Spectral gap of a quantum graph with 14 vertices and 14 wires

The wires are AB, AK, BC, BE, DG, FJ, FM, HI, HJ, JN of length 1; AD, DL, EF, EH of length 2. The Hamiltonian is −d²/dx², with ψ continuous and outgoing slopes that add up to zero at each vertex, so λ₁ = 0. Bound the gap λ₂. Then enclose the next levels.

Bounds are rounded outwards (lower ones down, upper ones up). Percentages and ratios come from the printed bounds.

Cutting AB, AD, AK, BC, BE, DG, DL, FM, HI or JN disconnects the graph, so rearrangement compares it only with an interval of the same length 18 (Nicaise): λ₂ ≥ π²/324 ≥ 0.0304.

From above, take ψ linear on each wire, with A = 3, B = 0, C = 0, D = 8, E = −3, F = −5, G = 8, H = −5, I = −5, J = −5, K = 3, L = 9, M = −5, N = −5.

wire | ℓ | ∫ψ′² | ∫ψ | ∫ψ²
AB | 1 | 9 | 3/2 | 3
AD | 2 | 25/2 | 11 | 194/3
AK | 1 | 0 | 3 | 9
BC | 1 | 0 | 0 | 0
BE | 1 | 9 | −3/2 | 3
DG | 1 | 0 | 8 | 64
DL | 2 | 1/2 | 17 | 434/3
EF | 2 | 2 | −8 | 98/3
EH | 2 | 2 | −8 | 98/3
FJ | 1 | 0 | −5 | 25
FM | 1 | 0 | −5 | 25
HI | 1 | 0 | −5 | 25
HJ | 1 | 0 | −5 | 25
JN | 1 | 0 | −5 | 25
all | 18 | 35 | −2 | 1436/3

With its mean removed, λ₂ ≤ 35/(1436/3 − (−2)²/18) = 315/4306 ≤ 0.07316.

On all such functions, ∫ψ′² − 0.069∫ψ² has the diagonal (2.408, 2.931, 0.977, 1.885, 1.885, 2.408, 0.977, 2.408, 0.977, 2.931, 0.977, 0.454, 0.977, 0.977) and the off-diagonals −1.0115 for ℓ = 1 and −0.523 for ℓ = 2. Of its pivots 2.41, 2.51, 0.569, 1.74, 1.17, 2.17, 0.381, 2.14, 0.500, 1.31, 0.108, −0.694, 0.369, 0.039, one is negative, so these functions' gap exceeds 0.069. The rest of a general ψ vanishes at the vertices, adds its energy without a cross term, and costs at least π²/4. By Cauchy–Schwarz, 1/λ₂ ≤ 1/0.069 + 4/π², so λ₂ ≥ 0.06712. Dividing the wires into equal elements, the same two arguments give:

length | nodes | lower | upper | width/upper | time
1 | 18 | 0.07032 | 0.07083 | 0.72% | 2 ms
1/2 | 36 | 0.07039 | 0.07052 | 0.18% | 3 ms
1/4 | 72 | 0.070409 | 0.070441 | 0.045% | 6 ms
1/8 | 144 | 0.0704136 | 0.0704216 | 0.011% | 20 ms

On a wire of length ℓ, a solution of energy k² is fixed by its end values, which allows an exact count. The number of levels below k² is Σ⌊kℓ/π⌋ plus the number of negative Gaussian pivots of the vertex matrix with diagonal Σ cot kℓ and off-diagonals −1/sin kℓ.

Here every kℓ is below π, so only the pivots count.

k | pivots, A to N | count
0.26535 | 9.06, 9.43, 2.14, 6.53, 4.38, 8.17, 1.42, 8.06, 1.87, 4.88, 0.361, −3.15, 1.35, 0.00027 | 1
0.26536 | 9.06, 9.43, 2.14, 6.53, 4.38, 8.17, 1.42, 8.06, 1.87, 4.88, 0.361, −3.15, 1.35, −5.4×10⁻⁵ | 2

The count alone gives 0.0704106 ≤ λ₂ ≤ 0.0704160, and its lower bound is 2.3 times the first one. The elements' best lower bound is sharper, so in all 0.0704136 ≤ λ₂ ≤ 0.0704160.

The same count encloses the next levels, here beside Friedlander's lower bound (nπ/36)² and the levels ((n − 1)π/18)² of an interval, which are no bound in general.

n | Friedlander | interval | lower | upper
3 | 0.0685 | 0.122 | 0.3138 | 0.3139
4 | 0.121 | 0.274 | 0.6168 | 0.6169
5 | 0.190 | 0.487 | 0.7750 | 0.7751
6 | 0.274 | 0.762 | 1.067 | 1.068
7 | 0.373 | 1.10 | 1.237 | 1.238
8 | 0.487 | 1.49 | 1.566 | 1.567
9 | 0.616 | 1.95 | 2.467 | 2.468
10 | 0.761 | 2.47 | 2.467 | 2.468
11 | 0.921 | 3.05 | 3.572 | 3.573
12 | 1.09 | 3.69 | 4.116 | 4.118